The number of promoted electrons in maleic anhydride from energy bounds alone

Maleic anhydride, C₄H₂O₃, is the planar ring O–C(O)–CH–CH–C(O), numbered 1 to 5 in that order, with O6 on C2 and O7 on C5. The ring atoms lie on a circle in the yz plane, with z pointing from its centre to O1 and numbers increasing from +z towards +y, and outside bonds are radial. Its bonds, and their symmetric copies, are O1–C2 = 1.38, C2–C3 = 1.49, C3–C4 = 1.35, C2–O6 = 1.19 and C–H = 1.09 Å. Ĥ is the Coulomb Hamiltonian of 8 π electrons (42 more are frozen) in 7 orbitals: π₁² π₂² π₃² π₄² of Hartree–Fock (RHF) in cc-pVDZ, and the 3 virtual π combinations closest to the STO-3G space. Its rounded integrals define a finite-basis problem, not the continuum one. Energies are in mEh, with totals counted from E(RHF) = −377.255 Eh. The Fock levels are π₁ −701 (45% on O1), π₂ −579 (31% each on O6 and O7), π₃ −506 (44% on O1), π₄ −438 (39% each on C3 and C4), π₅ 97 (22% each on C3 and C4), π₆ 280 (30% each on C2 and C5) and π₇ 330 (27% each on C3 and C4). Percentages are uncertified weights of orbitals on atoms and, below, of vectors in excitations i → a of the RHF determinant (only the largest are listed).

ψ is the lowest of 254 ¹A₁ states (in C₂v), and A is the number of promoted electrons, the total occupation of the orbitals that RHF leaves empty. Operators are projected on these states. Enclose ⟨A⟩ in ψ from the concavity of the lowest energy of Ĥ + λA, using a sharp floor under the second level and these trial states, found anew at each λ in fixed orbitals: configuration interaction truncated by excitation rank. Bounds are rounded outwards. Widths are taken from the printed bounds; other table entries, intermediate steps and diagnostics use unrounded values.

As exceptions, the worked example's bounds on ⟨A⟩, its δ, each λ* and ratios quoted in the text come from the printed numbers. The Ritz bound U is rounded up, and Temple's L down.

The RHF value is 0. A's spectrum lies between A₋ = 0 and A₊ = 6. With ψ as a trial state, the lowest ¹A₁ level of Ĥ + λA obeys E₀(λ) ≤ E₀(0) + λ⟨A⟩. So ⟨A⟩ is enclosed by a Ritz bound U ≥ E₀(0) and Temple's L = E − σ²/(β − E) ≤ E₀(±λ), where E and σ are a trial state's mean energy and spread. β is the second level (at λ = 0, 29% π₂ → π₅) rounded down, and is proved by an untimed Cholesky factorization after lifting the lowest state. λ is in mEh.

CISDT (130 functions) has U = −73.9. At λ = 200, L = −51.55 − 56.863²/(583 + 51.55) ≈ −56.7, so ⟨A⟩ ≥ (−56.7 + 73.9)/200 ≈ 0.08. At λ = −100, L = −94.32 − 101.47²/(127 + 94.32) ≈ −140.9, so ⟨A⟩ ≤ (−73.9 + 140.9)/100 ≈ 0.67.
λ | E | σ | β | L | ⟨A⟩
−500 | −785.5 | 77.2 | −812 | none | –
−200 | −131.0 | 134 | −60 | −385.4 | ≤ 1.56
−100 | −94.3 | 101 | 127 | −140.9 | ≤ 0.67
−50 | −82.9 | 90.0 | 217 | −109.9 | ≤ 0.72
−20 | −77.3 | 84.2 | 268 | −97.8 | ≤ 1.20
0 | −73.9 | 80.7 | 301 | −91.3 | –
50 | −66.7 | 73.1 | 379 | −78.7 | ≥ −0.10
100 | −60.7 | 66.8 | 451 | −69.5 | ≥ 0.04
200 | −51.6 | 56.9 | 583 | −56.7 | ≥ 0.08
500 | −35.4 | 39.3 | 926 | −37.1 | ≥ 0.07
1000 | −23.3 | 25.9 | 1451 | −23.8 | ≥ 0.05

Summed over excited states, the uncertified curvature −E₀″(0) is χ = 2×0.171²/496 (51% π₄ → π₆) + 2×0.157²/617 (46% π₃ π₄ → π₅²) + 2×0.164²/700 (34% π₁ π₄ → π₅²) + 2×0.248²/995 (14% π₂² → π₅²) + … ≈ 0.000903. If the uncertainty δ = U − L(0) = 17.4 and χ stayed constant, ±λ would give a width of 2δ/λ + χλ, which is least, 0.35, at λ* = √(34.8/0.000903) ≈ 200. At the two best λ, though, E − L is 5.1 and 47. Of the actual 0.59, rounding aside, about 70% comes from the errors of L, 21% from curvature and the rest from the error of U. Upper bounds E cannot replace L: doing so at λ = ±20 would claim [0.153, 0.167], and miss the true 0.185.

For each trial space, trying round λ in a range set by λ*, the excitation gap and A's spread, and with the width in units of 0.185, the distance from RHF's 0 to the uncertified true 0.185:
trial | dimension | ms each | δ | λ* | best λ tried | lower | upper | width
RHF | 1 | <0.1 | 230 | 710 | 1000, −100 | A₋ | 5.4 | 29
CISD | 49 | 0.3 | 18 | 200 | 200, −100 | 0.08 | 0.69 | 3.3
CISDT | 130 | 0.7 | 17 | 200 | 200, −100 | 0.08 | 0.67 | 3.2
CISDTQ | 218 | 2 | 0.42 | 30 | 50, −20 | 0.159 | 0.221 | 0.34
CISDTQ5 | 247 | 2 | 0.34 | 27 | ±20 | 0.162 | 0.216 | 0.29

From CISDT to CISDTQ5, δ shrinks 50-fold and the width 11-fold. Every other configuration has A ≥ 1, so the RHF determinant has a weight of at least 0.784 in ψ. The largest changes of occupation from RHF are π₂ −0.052, π₄ −0.079, π₅ +0.094, π₆ +0.046 and π₇ +0.045 (uncertified).